Three different atoms in a one-dimensional trap

Atoms A, B and C of masses 6, 4 and 3 move on a continuous line, each in a harmonic trap with ħ = ω = 1. Pairs repel by gδ(x − x′), with g(AB) = 1, g(AC) = 10 and g(BC) = 3. E is the lowest level of odd parity of the internal motion, without the centre of mass's ½.

Bounds are rounded outwards (lower ones down, upper ones up). Gaps come from the printed numbers.

In mass-scaled coordinates this is a plane oscillator, where a pair of reduced mass μ makes a δ line of strength γ = g√μ: 1√(12/5) = 1.5492 for AB, 10√2 = 14.142 for AC and 3√(12/7) = 3.9279 for BC. Each ordering fills a wedge of angle φ, with cos²φ = (12/5) × 2/6² = 2/15 (68.58°) for BAC, cos²φ = (12/5) × (12/7)/4² = 9/35 (59.53°) for ABC and cos²φ = 2 × (12/7)/3² = 8/21 (51.89°) for ACB. Free levels are 2, 2, 4, 4, 4, 4, 6, 6, …, and hard cores on all three pairs give 1 + 180°/68.58° in BAC, so 2 ≤ E ≤ 3.625.

In the free states with (1, 0) and (0, 1) quanta along and across AB, √π V = 1.5492 × [[1, 0], [0, 0]] + 14.142 × [[2/15, 0.3399], [0.3399, 13/15]] + 3.9279 × [[9/35, −0.4371], [−0.4371, 26/35]] ≈ [[4.445, 3.090], [3.090, 15.174]], with eigenvalues 3.619 and 16.000, so first order estimates 2 + 3.619/√π = 4.042, beyond even the hard-core value.

Weinstein weakens each line by letting it act on only n Hermite modes. With G their free resolvent, each negative eigenvalue of 1/γ + G(ε) is a level lifted above ε. Take ε = 2.93 and the mode x exp(−x²/2), which leaves 1.43 for the motion across. On one line G = Γ(−0.465)/2Γ(0.035) = −0.0637. Between lines whose directions differ by θ, √π G = Σⱼ C(2j, j) 4⁻ʲ cos²ʲ⁻¹θ (cos²θ − 2j sin²θ)/(2j + 2 − ε):
AB and AC, θ = 68.58°: √(2/15) × [−1/0.93 − (4/5)/1.07 − (1/6)/3.07 − (19/675)/5.07 − (119/27000)/7.07 + …], so the whole series gives G = −0.3880
AB and BC, θ = 59.53°: √(9/35) × [−1/0.93 − (43/70)/1.07 − (513/1960)/3.07 − (243/2800)/5.07 − 0.0264/7.07 + …], so G = −0.5026
AC and BC, θ = 180° − 51.89°: −√(8/21) × [−1/0.93 − (3/7)/1.07 − (44/147)/3.07 − (200/1323)/5.07 − (640/9261)/7.07 + …], so G = 0.5634.
On AB, AC and BC, 1/γ + G = [[0.6455 − 0.0637, −0.3880, −0.5026], [−0.3880, 0.0707 − 0.0637, 0.5634], [−0.5026, 0.5634, 0.2546 − 0.0637]], with eigenvalues −0.473, −0.0089 and 1.26. Of two free levels under 2.93, none can stay, so E ≥ 2.93. At 2.98, [[0.628, −0.384, −0.495], [−0.384, 0.053, 0.552], [−0.495, 0.552, 0.237]] lifts one of two, too few.

Rayleigh–Ritz with polynomials in each wedge's polar coordinates gives upper bounds. Gaps are relative to the shift from 2, about 0.961.
n | trial functions | lower | upper | gap | time
1 | 6 | 2.93 | 3.21 | 29% | 0.10 s
2 | 18 | 2.9584 | 2.9632 | 0.50% | 0.12 s
4 | 60 | 2.96028 | 2.96060 | 0.033% | 0.14 s
8 | 126 | 2.960529 | 2.960583 | 0.0056% | 0.21 s
16 | 270 | 2.960571 | 2.960582 | 0.0011% | 0.41 s
32 | 432 | 2.9605791 | 2.9605813 | 0.00023% | 0.96 s
So 2.9605791 ≤ E ≤ 2.9605813. Eight modes give 2.310 without AB (whose trial ⟨V⟩ is 0.377), 2.277 without AC (whose trial ⟨V⟩ is 0.019) and 2.375 without BC (whose trial ⟨V⟩ is 0.068).

The same methods enclose the other low levels of this symmetry.
level | free | bounds (lower at n = 8) | all cores hard
second | 2 | [3.610526, 3.610596] | 1 + 180°/59.53° ≈ 4.024 in ABC
third | 4 | [4.218862, 4.218875] | 1 + 180°/51.89° ≈ 4.469 in ACB
fourth | 4 | [4.87645, 4.87663] | 3 + 180°/68.58° ≈ 5.625 in BAC
fifth | 4 | [5.540816, 5.540876] | 3 + 180°/59.53° ≈ 6.024 in ABC
sixth | 4 | [5.56354, 5.56383] | 1 + 360°/68.58° ≈ 6.249 in BAC

Scaling all couplings:
g(AB), g(AC), g(BC) | lower at n = 16 | upper
0.1, 1, 0.3 | 2.1817896 | 2.1817899
0.5, 5, 1.5 | 2.6468229 | 2.6468283
2, 20, 6 | 3.254990 | 3.255003
10, 100, 30 | 3.561127 | 3.561140